A two-dimensional donor in a disc with a magnetic field, a flux line and a Robin wall: local-energy bounds

In effective atomic units, H = ½(−i∇ + A)² − 2/r acts in the 2D continuum region r < 1, with ∂ψ/∂r = −ψ at r = 1. The vector potential A_φ = r + 0.25/r describes a uniform field B = 2 and a line of 0.25 flux quanta at the centre. States go as e^(imφ). The wave function is regular at r = 0. Bound E, the lowest level with m = −3, from both sides. Levels are counted within that sector.

Bounds are rounded outwards (lower ones down, upper ones up). Gaps come from the printed numbers.

Here ½(m/r + A_φ)² = 3.78125/r² − 2.75 + ½r², so the kinetic energy has angular momentum 11/4.

Put r = x and write the radial function as r^(11/4) f(x). On 0 < x < 1,
  Hf = [−2x f″ − 13f′ − (8 + 11x − 2x³)f]/(4x).
The boundary condition is f′(1) = −(15/4)f(1). If f > 0 inside, E lies between the extremes of the local energy e = Hf/f (Barta). For e to stay finite, f needs f′(0) = −(8/13)f(0) (the cusp).

For f = a₀ + a₁x + a₂x² that means 8a₀ + 13a₁ = 0 and 15a₀ + 19a₁ + 23a₂ = 0, so f = 299 − 184x − 43x². Then e = (−527 + 2368x + 1071x² − 368x³ − 86x⁴)/(1196 − 736x − 172x²), which is least at x = 0 and greatest at x = 1, so −0.45 ≤ E ≤ 1229/144.

Degree 3 allows:
  f = 26 − 16x − 19x² + 13x³,
  f′ = −16 − 38x + 39x²,
  f″ = −38 + 78x,
  4x·Hf = 412x − 335x² + 157x³ − 175x⁴ − 38x⁵ + 26x⁶,
  e = (412 − 335x + 157x² − 175x³ − 38x⁴ + 26x⁵)/(104 − 64x − 76x² + 52x³).
Expand both polynomials in x^j(1 − x)^(5 − j):
j | numerator | denominator | ratio
0 | 412 | 104 | 3.96
1 | 1725 | 456 | 3.78
2 | 2937 | 708 | 4.15
3 | 2406 | 480 | 5.01
4 | 803 | 140 | 5.74
5 | 47 | 16 | 2.94
The denominators are positive, so f has no other zero and e is a weighted mean of the ratios. Rows 5 and 4, rounded outwards, prove 2.93 ≤ E ≤ 5.74. Subdivision sharpens that to 2.93 ≤ E ≤ 4.82, with e least at x = 1.

Degree 5 does better:
  f = 26 − 16x − 21x² + 14x³ + 4x⁴ − 3x⁵,
  f′ = −16 − 42x + 42x² + 16x³ − 15x⁴,
  f″ = −42 + 84x + 48x² − 60x³,
  4x·Hf = 472x − 370x² − 133x³ + 97x⁴ − 62x⁵ + 61x⁶ + 8x⁷ − 6x⁸,
  e = (472 − 370x − 133x² + 97x³ − 62x⁴ + 61x⁵ + 8x⁶ − 6x⁷)/(104 − 64x − 84x² + 56x³ + 16x⁴ − 12x⁵).
Expand both polynomials in x^j(1 − x)^(7 − j):
j | numerator | denominator | ratio
0 | 472 | 104 | 4.538
1 | 2934 | 664 | 4.419
2 | 7559 | 1716 | 4.405
3 | 10402 | 2316 | 4.491
4 | 8116 | 1760 | 4.611
5 | 3489 | 756 | 4.615
6 | 751 | 172 | 4.366
7 | 67 | 16 | 4.188
Rows 7 and 5, rounded outwards, prove 4.187 ≤ E ≤ 4.616.

The next level in the sector is Δ ≈ 20.1 higher. Polynomials fitted to flatten e about a numerical solution's energy, checked exactly, give:
degree | lower | upper | gap/Δ | seconds
4 | 4.16 | 4.69 | 0.026 | 0.007
6 | 4.4195 | 4.4275 | 4.0e-4 | 0.01
8 | 4.423475 | 4.423553 | 3.9e-6 | 0.02
10 | 4.42351328 | 4.42351375 | 2.3e-8 | 0.02

At E ≈ 4.424 the eigenfunction's series begins 1 − 0.615x − 0.792x² + 0.471x³ + 0.276x⁴ − 0.161x⁵, and f/26 begins 1 − 0.615x − 0.808x² + 0.538x³ + 0.154x⁴ − 0.115x⁵. The printed f of degree 5 has ⟨r⟩ ≈ 0.7998, against 0.8008 for the eigenfunction (both uncertified). Its bounds are 0.021 Δ apart, while its mean energy is only 1.6e-5 Δ above E (from unrounded values).

The sector's lowest level of H + g/r is concave in g, with slope ⟨1/r⟩. Local-energy bounds put it above 5.7188 at g = 1, above 3.1191 at g = −1 and below 4.4236 at g = 0. The two chords give 1.2952 ≤ ⟨1/r⟩ ≤ 1.3045.